H₅⁴⁺ as a square pyramid: a lower bound from the local energy of a combination of Slater functions

An electron moves around these fixed nuclei, with positions (x, y, z) in bohr:
  1: charge 1 at (0, 0, 2.24)
  2: charge 1 at (2.83, 0, −0.56)
  3: charge 1 at (0, 2.83, −0.56)
  4: charge 1 at (−2.83, 0, −0.56)
  5: charge 1 at (0, −2.83, −0.56)
E is the ground-state energy. In atomic units, without the constant repulsion between the nuclei, H = −∇²/2 + V, where V is the sum over the nuclei of −(charge)/(distance from the nucleus). Write Δ for ∇².
A variational calculation with many Gaussians gives E ≈ −1.6311 (computed). The task is to prove a lower bound without a basis set.

Terms that are alike share a coefficient, and are written as sums:
  Σ is over all the nuclei
  Σ_A is over nucleus 1
  Σ_B is over nuclei 2, 3, 4 and 5
  Σ_K is over the pairs (1, 2), (1, 3), (1, 4) and (1, 5), 4.0 apart
  Σ_L is over the pairs (2, 3), (2, 5), (3, 4) and (4, 5), 4.0 apart
  Σ_M is over the pairs (2, 4) and (3, 5), 5.7 apart
  Σ_T is over the triples (1, 2, 3), (1, 2, 5), (1, 3, 4) and (1, 4, 5)
  Σ_U is over the triples (1, 2, 4) and (1, 3, 5)
Inside a sum, a, b and d are the electron's distances from the first, second and third nucleus. So |∇a| = 1 and Δa = 2/a, and c = ∇a·∇b is the cosine of the angle between the directions to the two nuclei. Also r² = x² + y² + z².

For a positive function P, which may have cusps but no kink across a surface, the local energy of φ = P is
  W = Hφ/φ = V − ΔP/(2P).
For any state ψ, integration by parts gives ⟨ψ|H − W|ψ⟩ = ∫|∇ψ − ψ∇φ/φ|²/2 ≥ 0, so E ≥ inf W (Barta's inequality). If P is a linear combination of fixed functions, W ≥ a given bound is one linear constraint on the coefficients for each point, so the best bound comes from linear programs, and needs no integrals. Only a few constraints are active. Adding a multiple of f to P changes W at the rate ((V − W)f − Δf/2)/P. The sum of these rates, weighted by the active constraints' Lagrange multipliers, is the rate at which the best bound starts to change, so it gives the coefficient's sign. The exception is an f that outgrows P far away, as a negative coefficient would then make P negative. Limits are for ε → 0⁺. Where W diverges, the constraint is that its leading coefficient is not negative, and the rates are those of that coefficient. The rates use the printed coefficients. Multipliers and optimized values are only computed. The multipliers add up to 1, apart from those where W diverges, and negligible ones are left out. “Proved” means that P > 0 and W ≥ the bound were verified for all configurations by interval arithmetic on boxes, with 1/r as a coordinate far away, and with each pole bounded through its coefficient. Proved bounds are rounded down, and the gaps and their percentages come from the bounds and E as printed.

Far away, W tends to −k²/2 if P falls off as exp(−kr), so the bound can only approach E if k ≤ √(−2E) ≈ 1.81. Start with equal orbitals on all the nuclei, P = Σ(exp(−1.6a)). At a nucleus, W has a pole with coefficient 1.6/P minus the charge. For one nucleus of each kind:
  nucleus 1: P ≈ 1.007, coefficient 0.589
  nucleus 2: P ≈ 1.005, coefficient 0.592
No pole is negative, and E ≥ −2.51 is proved, which leaves a gap of 0.88 to the computed E. W is lowest at (0, 0, −0.2), 2.4 from nucleus 1, which is constraint (1).

Each new term comes from a scan of simple ones, with exponents and constants sized from the variational calculation. Every candidate in turn is added, with all the coefficients roughly optimized, and is set aside if that fails or makes them very large. One of the rest is picked by how close its bound comes to the computed E, with a penalty for a long formula. The other candidates shown are sampled afterwards, favouring those that gain, but leaving out any that beat it or nearly tie. Pairs of the candidates shown are tried too, though some may be skipped. A pair is kept only if it looks clearly better than those tried that include the term picked and have no tiny coefficient. The search also tries dropping a term that it added earlier. These tries are reported only when they are adopted.

Round 1. About 100 candidates are tried for a term βf, including these:
  f = Σ_U((a + b + d) exp(−0.54a − 0.54b − 0.54d)).
  f = Σ_M(exp(−0.8a − 1.6b) + exp(−1.6a − 0.8b)), Δf = Σ_M((−1.6/a − 3.2/b + 3.2 + 2.56c) exp(−0.8a − 1.6b) + (−3.2/a − 1.6/b + 3.2 + 2.56c) exp(−1.6a − 0.8b)).
  f = Σ_K((a − b) exp(−1.6a)), Δf = Σ_K((2/a − 2/b − 6.4 + 3.2b/a + 2.56a − 2.56b + 3.2c) exp(−1.6a)).
  f = Σ_K(exp(−0.32a − 1.28b)), Δf = Σ_K((−0.64/a − 2.56/b + 0.1024(17 + 8c)) exp(−0.32a − 1.28b)).
  f = Σ_M(exp(−0.8a − 0.8b)/(a + b)), Δf = Σ_M((−1.6/(a(a + b)) − 1.6/(b(a + b)) + 1.28(1 + c)/(a + b) − 2/(a(a + b)²) − 2/(b(a + b)²) + 3.2(1 + c)/(a + b)² + 4(1 + c)/(a + b)³) exp(−0.8a − 0.8b)).
  f = Σ_K((a + b) exp(−0.8a − 0.8b)), Δf = Σ_K((2/a − 1.6(a + b)/a + 2/b − 1.6(a + b)/b − 3.2(1 + c) + 1.28(1 + c)(a + b)) exp(−0.8a − 0.8b)). It outgrows P far away, so β ≥ 0.
  f = Σ_K((b² − a²) exp(−3b)), Δf = Σ_K((6a²/b − 18b − 9a² + 12ac + 9b²) exp(−3b)).
With all the coefficients optimized again:
  f | rate at (1) | best β | bound
  Σ_U((a + b + d) exp(−0.54a − 0.54b − 0.54d)) | 3.6 | 3.6 | −1.80
  Σ_M(exp(−0.8a − 1.6b) + exp(−1.6a − 0.8b)) | 0.080 | 24 | −2.28
  Σ_K((a − b) exp(−1.6a)) | 2.2 | 0.044 | −2.43
  Σ_K(exp(−0.32a − 1.28b)) | 0.35 | 18 | −2.12
  Σ_M(exp(−0.8a − 0.8b)/(a + b)) | 0.079 | 170 | −2.07
  Σ_K((a + b) exp(−0.8a − 0.8b)) | 4.3 | 2.0 | −1.84
  Σ_K((b² − a²) exp(−3b)) | 0.16 | no gain (meaning under about 1% of what is left to gain)
Keep Σ_U((a + b + d) exp(−0.54a − 0.54b − 0.54d)), so that P = Σ(exp(−1.6a)) + β Σ_U((a + b + d) exp(−0.54a − 0.54b − 0.54d)).
With β = 3.8, E ≥ −1.8 is proved, which leaves a gap of 0.17.
At the optimum, the active constraint is:
  (1) (2.25, 0.87, −0.74), 1.1 from nucleus 2: multiplier 1

Round 2. About 100 candidates are tried for a term γf, including these:
  f = Σ_T(exp(−0.54a − 0.54b − 0.54d)).
  f = Σ_M(b² exp(−1.6a) + a² exp(−1.6b)), Δf = Σ_M((6 − 3.2b²/a + 2.56b² − 6.4bc) exp(−1.6a) + (6 − 3.2a²/b + 2.56a² − 6.4ac) exp(−1.6b)). It outgrows P far away, so γ ≥ 0.
  f = Σ_L(b exp(−1.6a) + a exp(−1.6b)), Δf = Σ_L((2/b − 3.2b/a + 2.56b − 3.2c) exp(−1.6a) + (2/a − 3.2a/b + 2.56a − 3.2c) exp(−1.6b)). It outgrows P far away, so γ ≥ 0.
  f = Σ_L((a − b) exp(−1.6a) + (b − a) exp(−1.6b)), Δf = Σ_L((2/a − 2/b − 6.4 + 3.2b/a + 2.56a − 2.56b + 3.2c) exp(−1.6a) + (−2/a + 2/b − 6.4 + 3.2a/b − 2.56a + 2.56b + 3.2c) exp(−1.6b)).
  f = Σ_B(a exp(−1.6a)), Δf = Σ_B((2/a − 6.4 + 2.56a) exp(−1.6a)). It outgrows P far away, so γ ≥ 0.
With all the coefficients optimized again:
  f | rate at (1) | best γ | bound
  Σ_T(exp(−0.54a − 0.54b − 0.54d)) | 0.0074 | 3.7 | −1.785
  Σ_M(b² exp(−1.6a) + a² exp(−1.6b)) | −3.5 | no gain
  Σ_L(b exp(−1.6a) + a exp(−1.6b)) | −0.51 | no gain
  Σ_L((a − b) exp(−1.6a) + (b − a) exp(−1.6b)) | 1.0 | 0.060 | −1.725
  Σ_B(a exp(−1.6a)) | 0.25 | 0.46 | −1.750
Keep Σ_L((a − b) exp(−1.6a) + (b − a) exp(−1.6b)), so that P = Σ(exp(−1.6a)) + β Σ_U((a + b + d) exp(−0.54a − 0.54b − 0.54d)) + γ Σ_L((a − b) exp(−1.6a) + (b − a) exp(−1.6b)).
With γ = 0.06 and β = 2.1, E ≥ −1.727 is proved, which leaves a gap of 0.096.
At the optimum, the active constraints are:
  (1) (0, 3.73, 0.03), 1.1 from nucleus 3: multiplier 0.43
  (2) (2, 2, −0.9), 2.2 from nuclei 2 and 3: multiplier 0.31
  (3) (1.8, 2.1, −0.9), 2.0 from nucleus 3: multiplier 0.26

Round 3. So far k = 1.6. Try other values in P = Σ(exp(−ka)) + β Σ_U((a + b + d) exp(−ka/3 − kb/3 − kd/3)) + γ Σ_L((a − b) exp(−ka) + (b − a) exp(−kb)), with k/3 rounded up to two digits, optimizing the coefficients for each:
  k = 1.3: −1.790
  k = 1.4: −1.763
  k = 1.5: −1.735
  k = 1.6: −1.725
  k = 1.8: −1.904
So k stays at 1.6.

Round 4. About 100 candidates are tried for a term δf, including these:
  f = Σ_K(ab exp(−0.8a − 0.8b)), Δf = Σ_K((2a/b + 2b/a − 1.6a(2 + c) − 1.6b(2 + c) + 2c + 1.28ab(1 + c)) exp(−0.8a − 0.8b)). It outgrows P far away, so δ ≥ 0.
  f = Σ_M(exp(−0.8a − 0.8b)/(a + b)).
  f = Σ_M((a − b) exp(−1.6a) + (b − a) exp(−1.6b)), Δf = Σ_M((2/a − 2/b − 6.4 + 3.2b/a + 2.56a − 2.56b + 3.2c) exp(−1.6a) + (−2/a + 2/b − 6.4 + 3.2a/b − 2.56a + 2.56b + 3.2c) exp(−1.6b)).
  f = Σ_M(b exp(−1.6a) + a exp(−1.6b)), Δf = Σ_M((2/b − 3.2b/a + 2.56b − 3.2c) exp(−1.6a) + (2/a − 3.2a/b + 2.56a − 3.2c) exp(−1.6b)). It outgrows P far away, so δ ≥ 0.
  f = exp(−1.6√(3 + r²)), Δf = (2.56r²/(3 + r²) + 1.6r²/((3 + r²)√(3 + r²)) − 4.8/√(3 + r²)) exp(−1.6√(3 + r²)).
  f = Σ_K((a + b)² exp(−0.8a − 0.8b)), Δf = Σ_K((4(a + b)/a − 1.6(a + b)²/a + 4(a + b)/b − 1.6(a + b)²/b + 4(1 + c) − 6.4(1 + c)(a + b) + 1.28(1 + c)(a + b)²) exp(−0.8a − 0.8b)). It outgrows P far away, so δ ≥ 0.
  f = Σ_K(exp(−0.8a − 0.8b)), Δf = Σ_K((−1.6/a − 1.6/b + 1.28(1 + c)) exp(−0.8a − 0.8b)).
With all the coefficients optimized again:
  f | rates at (1), (2), (3) | weighted sum | best δ | bound
  Σ_K(ab exp(−0.8a − 0.8b)) | 0.066, 0.24, 0.22 | 0.16 | 0.052 | −1.718
  Σ_M(exp(−0.8a − 0.8b)/(a + b)) | −0.0014, −0.00050, −0.00043 | −0.00087 | −12 | −1.715
  Σ_M((a − b) exp(−1.6a) + (b − a) exp(−1.6b)) | −1.87, 1.02, 1.04 | −0.22 | −0.12 | −1.702
  Σ_M(b exp(−1.6a) + a exp(−1.6b)) | 2.8, −0.87, −0.88 | 0.71 | 0.042 | −1.707
  exp(−1.6√(3 + r²)) | −0.0056, −0.0068, −0.0071 | −0.0064 | −1.3 | −1.717
  Σ_K((a + b)² exp(−0.8a − 0.8b)) | 0.53, 0.88, 0.81 | 0.71 | 0.021 | −1.713
  Σ_K(exp(−0.8a − 0.8b)) | −0.0076, −0.014, −0.014 | −0.011 | −0.37 | −1.721
Keep Σ_M((a − b) exp(−1.6a) + (b − a) exp(−1.6b)), so that P = Σ(exp(−1.6a)) + β Σ_U((a + b + d) exp(−0.54a − 0.54b − 0.54d)) + γ Σ_L((a − b) exp(−1.6a) + (b − a) exp(−1.6b)) + δ Σ_M((a − b) exp(−1.6a) + (b − a) exp(−1.6b)).
With δ = −0.12, γ = 0.15 and β = 2, E ≥ −1.702 is proved, which leaves a gap of 0.071.
At the optimum, the active constraints are:
  (1) (0.8, 0, 1.9), 0.87 from nucleus 1: multiplier 0.95
  (2) (1.9, 1.9, −1.1), 2.2 from nuclei 2 and 3: multiplier 0.03
  (3) (0, 3.6, −0.1), 0.90 from nucleus 3: multiplier 0.02

Round 5. About 90 candidates are tried for a term ηf, including these:
  f = Σ_A(exp(−3a)), Δf = Σ_A((9 − 6/a) exp(−3a)).
  f = Σ_B(a exp(−1.6a)). It outgrows P far away, so η ≥ 0.
  f = exp(−1.6√(3 + r²)).
  f = z exp(−3√(3 + r²)), Δf = (9r²z/(3 + r²) + 3r²z/((3 + r²)√(3 + r²)) − 15z/√(3 + r²)) exp(−3√(3 + r²)).
With all the coefficients optimized again:
  f | rates at (1), (2), (3) | weighted sum | best η | bound
  Σ_A(exp(−3a)) | −0.19, −0.000065, −0.000052 | −0.18 | −0.15 | −1.694
  Σ_B(a exp(−1.6a)) | −0.064, 0.12, 0.85 | −0.040 | no gain
  exp(−1.6√(3 + r²)) | −0.012, −0.0076, −0.0071 | −0.012 | −1.1 | −1.690
  z exp(−3√(3 + r²)) | −0.00067, 0.00038, 0.0000073 | −0.00062 | −2.3 | −1.700
Keep exp(−1.6√(3 + r²)), so that P = Σ(exp(−1.6a)) + β Σ_U((a + b + d) exp(−0.54a − 0.54b − 0.54d)) + γ Σ_L((a − b) exp(−1.6a) + (b − a) exp(−1.6b)) + δ Σ_M((a − b) exp(−1.6a) + (b − a) exp(−1.6b)) + η exp(−1.6√(3 + r²)).
With η = −1, δ = −0.14, γ = 0.163 and β = 2.1, E ≥ −1.692 is proved, which leaves a gap of 0.061.
At the optimum, the active constraints are:
  (1) (0, 0.93, 2.18), 0.93 from nucleus 1: multiplier 0.89
  (2) (0, 0, −0.2), 2.4 from nucleus 1: multiplier 0.05
  (3) (3.6, 0, 0.1), 1.0 from nucleus 2: multiplier 0.04
  (4) (2, 2, −1.2), 2.3 from nuclei 2 and 3: multiplier 0.02

Round 6. About 90 candidates are tried for a term ζf, including these:
  f = Σ_K(ab exp(−1.5a − 1.5b)), Δf = Σ_K((2a/b + 2b/a − 6a − 6b + 2c + 4.5ab − 3ac − 3bc + 4.5abc) exp(−1.5a − 1.5b)).
  f = Σ_L(exp(−0.8a − 0.8b)), Δf = Σ_L((−1.6/a − 1.6/b + 1.28(1 + c)) exp(−0.8a − 0.8b)).
  f = Σ_A(exp(−3a)).
  f = z exp(−1.6√(3 + r²))/(3 + r²), Δf = (−8z/((3 + r²)√(3 + r²)) − 10z/(3 + r²)² + 2.56r²z/(3 + r²)² + 8r²z/((3 + r²)²√(3 + r²)) + 8r²z/(3 + r²)³) exp(−1.6√(3 + r²)).
  f = Σ_A(exp(−1.6a)), Δf = Σ_A((2.56 − 3.2/a) exp(−1.6a)).
With all the coefficients optimized again:
  f | rates at (1), (2), (3), (4) | weighted sum | best ζ | bound
  Σ_K(ab exp(−1.5a − 1.5b)) | 0.0048, −0.0054, −0.00022, −0.0065 | 0.0039 | no gain
  Σ_L(exp(−0.8a − 0.8b)) | −0.013, −0.021, −0.030, 0.12 | −0.011 | no gain
  Σ_A(exp(−3a)) | −0.20, −0.0053, −0.000075, −0.000045 | −0.18 | −0.14 | −1.684
  z exp(−1.6√(3 + r²))/(3 + r²) | −0.0021, −0.036, −0.000050, 0.00092 | −0.0037 | −0.71 | −1.689
  Σ_A(exp(−1.6a)) | 0.020, −0.036, −0.0069, −0.0046 | 0.016 | 0.25 | −1.688
Keep Σ_A(exp(−3a)), so that P = Σ(exp(−1.6a)) + β Σ_U((a + b + d) exp(−0.54a − 0.54b − 0.54d)) + γ Σ_L((a − b) exp(−1.6a) + (b − a) exp(−1.6b)) + δ Σ_M((a − b) exp(−1.6a) + (b − a) exp(−1.6b)) + η exp(−1.6√(3 + r²)) + ζ Σ_A(exp(−3a)).
With ζ = −0.1, η = −1.3, δ = −0.27, γ = 0.244 and β = 2.6, E ≥ −1.685 is proved, which leaves a gap of 0.054.
At the optimum, the active constraints are:
  (1) (2, 2, −1.4), 2.3 from nuclei 2 and 3: multiplier 0.54
  (2) (2.7, 0, 0.44), 1.0 from nucleus 2: multiplier 0.3
  (3) (1.8, 0, −1.4), 1.3 from nucleus 2: multiplier 0.1
  (4) (0, 0, −0.3), 2.5 from nucleus 1: multiplier 0.06
  (5) (2.83 + ε, 0, −0.56), on nucleus 2: the coefficient of 1/ε in W, multiplier 0.12
  (6) (ε, 0, 2.24), on nucleus 1: the coefficient of 1/ε in W, multiplier 0.00031

Round 7. About 90 candidates are tried for a term κf, including these:
  f = Σ_A(a² exp(−3a)), Δf = Σ_A((6 − 18a + 9a²) exp(−3a)).
  f = Σ_L((a + b) exp(−0.8a − 0.8b)), Δf = Σ_L((2/a − 1.6(a + b)/a + 2/b − 1.6(a + b)/b − 3.2(1 + c) + 1.28(1 + c)(a + b)) exp(−0.8a − 0.8b)). It outgrows P far away, so κ ≥ 0.
  f = Σ_A(a² exp(−4a)), Δf = Σ_A((6 − 24a + 16a²) exp(−4a)).
  f = Σ_L((a + b)² exp(−0.8a − 0.8b)), Δf = Σ_L((4(a + b)/a − 1.6(a + b)²/a + 4(a + b)/b − 1.6(a + b)²/b + 4(1 + c) − 6.4(1 + c)(a + b) + 1.28(1 + c)(a + b)²) exp(−0.8a − 0.8b)). It outgrows P far away, so κ ≥ 0.
With all the coefficients optimized again:
  f | best κ | bound
  Σ_A(a² exp(−3a)) | no gain
  Σ_L((a + b) exp(−0.8a − 0.8b)) | 0.13 | −1.676
  Σ_A(a² exp(−4a)) | no gain
  Σ_L((a + b)² exp(−0.8a − 0.8b)) | 0.022 | −1.674
Keep Σ_L((a + b)² exp(−0.8a − 0.8b)), so that P = Σ(exp(−1.6a)) + β Σ_U((a + b + d) exp(−0.54a − 0.54b − 0.54d)) + γ Σ_L((a − b) exp(−1.6a) + (b − a) exp(−1.6b)) + δ Σ_M((a − b) exp(−1.6a) + (b − a) exp(−1.6b)) + η exp(−1.6√(3 + r²)) + ζ Σ_A(exp(−3a)) + κ Σ_L((a + b)² exp(−0.8a − 0.8b)).
With κ = 0.02, ζ = −0.18, η = −0.76, δ = −0.14, γ = 0.162 and β = 1.83, E ≥ −1.676 is proved, which leaves a gap of 0.045.

In all, P = Σ(exp(−1.6a)) + 1.83 Σ_U((a + b + d) exp(−0.54a − 0.54b − 0.54d)) + 0.162 Σ_L((a − b) exp(−1.6a) + (b − a) exp(−1.6b)) − 0.14 Σ_M((a − b) exp(−1.6a) + (b − a) exp(−1.6b)) − 0.76 exp(−1.6√(3 + r²)) − 0.18 Σ_A(exp(−3a)) + 0.02 Σ_L((a + b)² exp(−0.8a − 0.8b))
gives E ≥ −1.676. The gap is 2.8% of the binding energy, −E.